Bose–Hubbard model on the body-centred cubic lattice at filling 3/4

Each site of the infinite body-centred cubic lattice holds any number of bosons, n = b†b. A site has 8 neighbours.
H = −Σ_⟨ij⟩ K_ij + Σ u_i, with K_ij = b_i†b_j + h.c. and u = 4n(n − 1).
Bound e, the lowest energy per site at mean density ⟨n⟩ = 3/4.

Bounds and percentage ranges are rounded outwards (lower ends down, upper ends up). Gaps and other percentages come from the printed numbers.

Anderson's bound writes H as a sum of overlapping cluster Hamiltonians h, each at least its lowest level. A chemical potential handles the density: replacing u by v = u + 4.5n shifts e by 3.375. Each h conserves N = Σ n, so small N can be diagonalized (levels at or near the minimum are rounded down, to certified floors). For the tail of large N, h is bounded by a sum of one-site floors, since ±K_ij ≤ n_i + n_j.
A bond has h = −K₁₂ + (1/8)(v₁ + v₂). On |1, 1⟩, |2, 0⟩ (symmetrized) it is [9/8, −2; −2, 17/8]. For N = 0…2 the lowest levels are 0, −0.4376, −0.4366. For whole n the floor is 0.5n² − 0.9375n ≥ 0.6n − 1.075 on each end, so h ≥ 0.6N − 2.15, which is at least −0.35 from N = 3 on. So e ≥ −3.375 + 4 × (−0.4376) ≥ −5.126.

For the star of bonds around a site, let h be 0.54u + 1.77n at the centre, plus the mean of 0.46u + 2.04n − 4K over its 8 neighbours. For N = 0…9 the lowest levels are 0, −0.592, −0.999, −1.293, −1.5, −1.632, −1.6962, −1.6958, −1.633, −1.509, and none is below −1.324 from there to N = 18. For whole n the floor is 2.16n² − 4.39n ≥ 0.6n − 2.83 on the centre and 0.23n² − 0.475n ≥ 0.6n − 1.23 on each of 8 tips, so h ≥ 0.6N − 12.67, which is at least −1.27 from N = 19 on. The stars add up to H with u replaced by u + 3.81n, so e ≥ −2.8575 − 1.6962 ≥ −4.554.

Trial states bound e from above. The best Gutzwiller product of one-site states that was found has probabilities P(0), P(1), … ≈ 0.393, 0.476, 0.120, 0.011, <0.001, … with |⟨b⟩| = 0.84. From its unrounded amplitudes, on-site energy 1.2358 and hopping −5.6016 give e ≤ −4.365. Products of clusters of 2 sites, holding 1/8 of the bonds, give −4.369. Those of 4 sites, holding 1/4 of the bonds, give −4.374.

In the table, a cluster's bonds first have equal weights within a class, each with its share of its ends. Then each u, n and bond gets its own weight. The chemical potential is optimized for every entry. Sectors up to the listed N are certified one by one, on symmetric states, which hold the lowest level by Perron–Frobenius. Gaps from the reweighted bounds to −4.374 are relative to T = 5.60, the size of the hopping energy in the cluster product.
clusters | sites | N ≤ | states in the largest sector | e ≥ (equal) | e ≥ (reweighted) | gap | seconds
bonds | 2 | 24 | 13 | −5.124 | −5.124 | 13% | 0.09
4-rings | 4, 4 | 7 | 20 | −4.842 | −4.842 | 8.4% | 0.1
stars | 9 | 21 | 2624 | −4.556 | −4.554 | 3.2% | 2

Once averaged over the lattice's symmetries, a state has the same ⟨n⟩, ⟨u⟩ and ⟨K⟩ throughout each class, and reweighting exploits that. The optimum of the equally weighted stars has these uncertified averages:
part | averages | its best share of the class's u or K
α: 1 site of degree 8 | ⟨n⟩ = 0.75, ⟨u⟩ = 1.140 | 0.54
β: 8 sites of degree 1 | ⟨n⟩ = 0.75, ⟨u⟩ = 1.077 | 0.46
8 bonds α–β | ⟨K⟩ = 1.42 | 1.00
After reweighting, ⟨u⟩ = 1.111 on sites and ⟨K⟩ = 1.42 on bonds. Leaving the weights of n or of u unoptimized gives −4.555 or −4.556. With all weights free, also making equivalent sites agree on every P(n) up to n = 4 adds nothing visible. At the reweighted optimum (−4.554) the 9-site cluster has N = 6 and 7 with weights 0.25 and 0.75, and P(n) ≈ 0.381, 0.497, 0.115, 0.007, <0.001, … on a site of degree 8, against 0.392, 0.478, 0.120, 0.010, <0.001, … in the cluster product. Thus −4.554 ≤ e ≤ −4.374, and the Gutzwiller bound is too high by 0.16% to 3.4% of T.

With the hopping scaled by s, using reweighted stars:
s | e ≥ | Gutzwiller e ≤ | its largest |⟨b⟩|
1/4 | −0.694 | −0.594 | 0.66
1/2 | −1.832 | −1.687 | 0.79
3/4 | −3.158 | −2.988 | 0.82
5/4 | −5.983 | −5.781 | 0.85
3/2 | −7.432 | −7.218 | 0.85
2 | −10.361 | −10.131 | 0.86
As e is concave in s, the true hopping energy at s = 1 is at least (−10.361 + 4.374)/1 = −5.987 and at most (−4.374 + 1.832)/0.5 = −5.084.